A correlation in the lattice gas on the triangular lattice with two types of bond

The infinite triangular lattice has sites A, B and C in each cell (x,y). With a bare letter meaning cell 0, the bonds of type 1 are the translates of A–B, A–B(−1,0), A–B(0,−1), A–C, A–C(0,−1) and A–C(1,−1); those of type 2 are the translates of B–C, B–C(1,0) and B–C(1,−1). Each site holds n = 0 or 1 particles. The Boltzmann weight has a factor 2^(nᵢnⱼ) for each bond of type 1, (3/4)^(nᵢnⱼ) for each bond of type 2 and (1/5)^nᵢ for each site. Bound ⟨nᵢnⱼ⟩ on sites B and C, averaged over the lattice's symmetries, in any periodic Gibbs state.

Bounds are rounded outwards (lower ones down, upper ones up), and the gaps between them come from the printed numbers.

Averaging over lattice symmetries keeps a state Gibbs. In a Gibbs state any finite set of free sites has Boltzmann probabilities given its boundary (the Dobrushin–Lanford–Ruelle equations), but the boundary's distribution is unknown. So any quantity's average lies between its least and greatest conditional mean, and terms that average to zero by symmetry may be added to it first. The tables give these conditional means, with one boundary state for each distinct row of means, and in each ⟨X⟩ is the wanted average.

Let site 0 = B be free, with the boundary 1 = A, 2 = A(1,0), 3 = A(0,1), 4 = C, 5 = C(1,0), 6 = C(1,−1). Take X = (n₀n₄ + n₀n₅ + n₀n₆)/3, Y = n₀ and V = (n₄ + n₅ + n₆)/3. By symmetry ⟨Y⟩ = ⟨V⟩.
boundary | odds 0:1 | X | Y | V | X + (1/14)(Y − V) | X + (1/3)(Y − V)
000000 | 5:1 | 0 | 1/6 | 0 | 1/84 | 0.056
000001 | 20:3 | 1/23 | 3/23 | 1/3 | 0.029 | −0.024
000011 | 80:9 | 6/89 | 9/89 | 2/3 | 0.027 | −0.121
000111 | 320:27 | 27/347 | 27/347 | 1 | 0.012 | −0.230
001000 | 5:2 | 0 | 2/7 | 0 | 0.020 | 0.095
001001 | 10:3 | 1/13 | 3/13 | 1/3 | 0.070 | 0.043
001011 | 40:9 | 6/49 | 9/49 | 2/3 | 0.088 | −0.039
001111 | 160:27 | 27/187 | 27/187 | 1 | 0.083 | −0.141
011000 | 5:4 | 0 | 4/9 | 0 | 0.032 | 0.148
011001 | 5:3 | 1/8 | 3/8 | 1/3 | 0.128 | 0.139
011011 | 20:9 | 6/29 | 9/29 | 2/3 | 0.181 | 0.088
011111 | 80:27 | 27/107 | 27/107 | 1 | 0.199 | 0.003
111000 | 5:8 | 0 | 8/13 | 0 | 0.044 | 0.205
111001 | 5:6 | 2/11 | 6/11 | 1/3 | 0.197 | 25/99
111011 | 10:9 | 6/19 | 9/19 | 2/3 | 0.302 | 0.251
111111 | 40:27 | 27/67 | 27/67 | 1 | 0.360 | 0.204
X + (1/14)(Y − V) is least at 000000, so ⟨X⟩ ≥ 1/84. X + (1/3)(Y − V) is greatest at 111001, so ⟨X⟩ ≤ 25/99.

Using every such identity gives a linear program for the boundary states' probabilities. Each row below adds one set of free sites, which replaces any that it contains. Gaps are relative to |⟨nᵢnⱼ⟩|, which is 0.0758 at the last row's midpoint.
region added | unknowns | ⟨nᵢnⱼ⟩ ≥ | ⟨nᵢnⱼ⟩ ≤ | gap | time
each single site | 33 | 0.055 | 0.110 | 73% | 0.01 s
B, C | 97 | 0.064 | 0.101 | 49% | 0.02 s
B(−1,0), A | 228 | 0.071 | 0.082 | 15% | 0.07 s
C(0,−1), B(−1,0), A | 272 | 0.0716 | 0.0813 | 13% | 0.08 s
B(1,−1), C(1,−1), B | 816 | 0.0729 | 0.0807 | 10% | 1 s
B(0,−1), C(0,−1), B(−1,0), A | 544 | 0.0732 | 0.0807 | 9.9% | 0.3 s
B(0,−1), C(0,−1), B(−1,0), A, C | 1,056 | 0.0741 | 0.0774 | 4.4% | 4 s
B(1,−1), C(1,−1), C(2,−1), B, B(1,0), C(1,0) | 1,884 | 0.0741 | 0.0774 | 4.4% | 22 s
B(0,−1), C(0,−1), C(1,−1), B(−1,0), A, B, C | 414 | 0.0741 | 0.0774 | 4.4% | 0.6 s

In row 6, the range is [0.0182, 0.2309] from one region and its own symmetries alone, [0.0642, 0.1083] with identities between single sites and [0.0722, 0.0808] with those between pairs. With the weight 2^(nᵢnⱼ) changed to w^(nᵢnⱼ), row 6 gives [0.0231, 0.0233] at w = 5/4, [0.0315, 0.0322] at w = 3/2, [0.4520, 0.4582] at w = 3 and [0.8400, 0.8402] at w = 5.